Sharing the kinetic energy among the terms of the Cornell potential for charmonium

In the continuum in three dimensions, H = −0.625∇² + V(r), in GeV and GeV⁻¹, for two quarks of mass 1.6, with V(r) = −0.4/r + 0.2r. Bound the lowest level E for ℓ = 0, ℓ = 1 and ℓ = 3 by splitting H into two one-term problems. Errors, in brackets, are relative to the kinetic energy.

Bounds are rounded outwards (lower ones down, upper ones up), and the scaled levels ε are rounded down. Errors come from the printed numbers.

Give each term a share x of T = −0.625∇². The lowest level of a sum is at least the sum of the lowest levels, which by scaling are 0.256ε/x for −0.4/r and 0.625·0.32^(2/3) x^(1/3) ε for 0.2r. Each ε is the level for coefficients of unit size. It depends on λ, where the centrifugal term is (λ² − ¼)/r². For −1/r, ε = −1/(1 + 2λ)². Validated node counts bound ε from below in the other cases. The best shares make ⟨T⟩ equal in the pieces' own ground states. Next, λ²/r² can have its own shares y, so that a piece's kinetic part is proportional to x(−d²/dr² − 1/(4r²)) + yλ²/r², and its own λ is λ√(y/x). The best y make the pieces agree on ⟨1/r²⟩ too. Moments are uncertified, as is a piece's slack, which is its energy in the true state minus its lowest level. Errors are measured from the middle of the true level's interval.

For ℓ = 0, λ = 0.5, and the true level has 0.428487 < E < 0.428488, ⟨T⟩ ≈ 0.333 and ⟨1/r²⟩ ≈ 0.884. With ε = −0.25 and 2.3381, equal shares give −0.1280 + 0.5426, or E ≥ 0.414 (4.4%), and ⟨T⟩ ≈ 0.256 and 0.362. Shares 0.437 and 0.563 give −0.1465 + 0.5645, or E ≥ 0.418 (3.1%), with ⟨T⟩ ≈ 0.335 and 0.334, and ⟨1/r²⟩ ≈ 1.07 and 0.772. With both kinds of share:
term | x | y | own λ | ε | level | ⟨1/r²⟩ | share of slack
−0.4/r | 0.32 | 0.59 | 0.67892 | −0.179875 | −0.14390 | 0.899 | 69%
0.2r | 0.68 | 0.41 | 0.38825 | 2.21072 | 0.56844 | 0.900 | 31%
This sums to E ≥ 0.4245 (1.2%), so y removes 62% of the error. The radial function exp(−½(r/b)²) has ⟨H⟩ ≈ 0.9375/b² − 0.451352/b + 0.225676b. At b = 1.7 that is 0.3244 − 0.2655 + 0.3836, so E ≤ 0.443 (4.4%). The radial function exp(−½(r/b)^1.4) has ⟨H⟩ ≈ 0.447582/b² − 0.331531/b + 0.329295b. At b = 1.16 that is 0.332626 − 0.285803 + 0.381982, so E ≤ 0.42881 (0.097%).

For ℓ = 1, λ = 1.5, and the true level has 0.83672843 < E < 0.83672844, ⟨T⟩ ≈ 0.380 and ⟨1/r²⟩ ≈ 0.176. With ε = −0.0625 and 3.36125, equal shares give −0.0320 + 0.7801, or E ≥ 0.748 (23%), and ⟨T⟩ ≈ 0.0640 and 0.520. Shares 0.205 and 0.795 give −0.07805 + 0.91048, or E ≥ 0.8324 (1.1%), with ⟨T⟩ ≈ 0.381 and 0.382, and ⟨1/r²⟩ ≈ 0.203 and 0.171. With both kinds of share:
term | x | y | own λ | ε | level | ⟨1/r²⟩
−0.4/r | 0.1 | 0.255 | 2.3953 | −0.029823 | −0.076347 | 0.176
0.2r | 0.9 | 0.745 | 1.3647 | 3.23255 | 0.912584 | 0.177
This sums to E ≥ 0.83623 (0.13%), so y removes 88% of the error. The radial function r exp(−½(r/b)^1.6) has ⟨H⟩ ≈ 0.913169524/b² − 0.236185087/b + 0.392918139b. At b = 1.55 that is 0.380091373 − 0.152377475 + 0.609023115, so E ≤ 0.8367371 (0.0023%).

For ℓ = 3, λ = 3.5, and the true level has 1.3883056 < E < 1.3883057, ⟨T⟩ ≈ 0.523 and ⟨1/r²⟩ ≈ 0.0550. With ε = −0.015625 and 5.05092, equal shares give −0.0080 + 1.1722, or E ≥ 1.164 (43%), and ⟨T⟩ ≈ 0.0160 and 0.781. Shares 0.0874 and 0.9126 give −0.04577 + 1.43255, or E ≥ 1.3867 (0.31%), with ⟨T⟩ ≈ 0.524 and 0.523, and ⟨1/r²⟩ ≈ 0.0598 and 0.0547. With both kinds of share:
term | x | y | own λ | ε | level | ⟨1/r²⟩
−0.4/r | 0.035 | 0.0985 | 5.8715 | −0.00615817 | −0.045042615 | 0.0550
0.2r | 0.965 | 0.9015 | 3.3829 | 4.96032 | 1.433283612 | 0.0550
This sums to E ≥ 1.388240 (0.013%), so y removes 96% of the error. The radial function r³ exp(−½(r/b)^1.7) has ⟨H⟩ ≈ 1.757714/b² − 0.164997/b + 0.52110484b. At b = 1.83 that is 0.5248631 − 0.0901623 + 0.9536219, so E ≤ 1.388323 (0.0033%).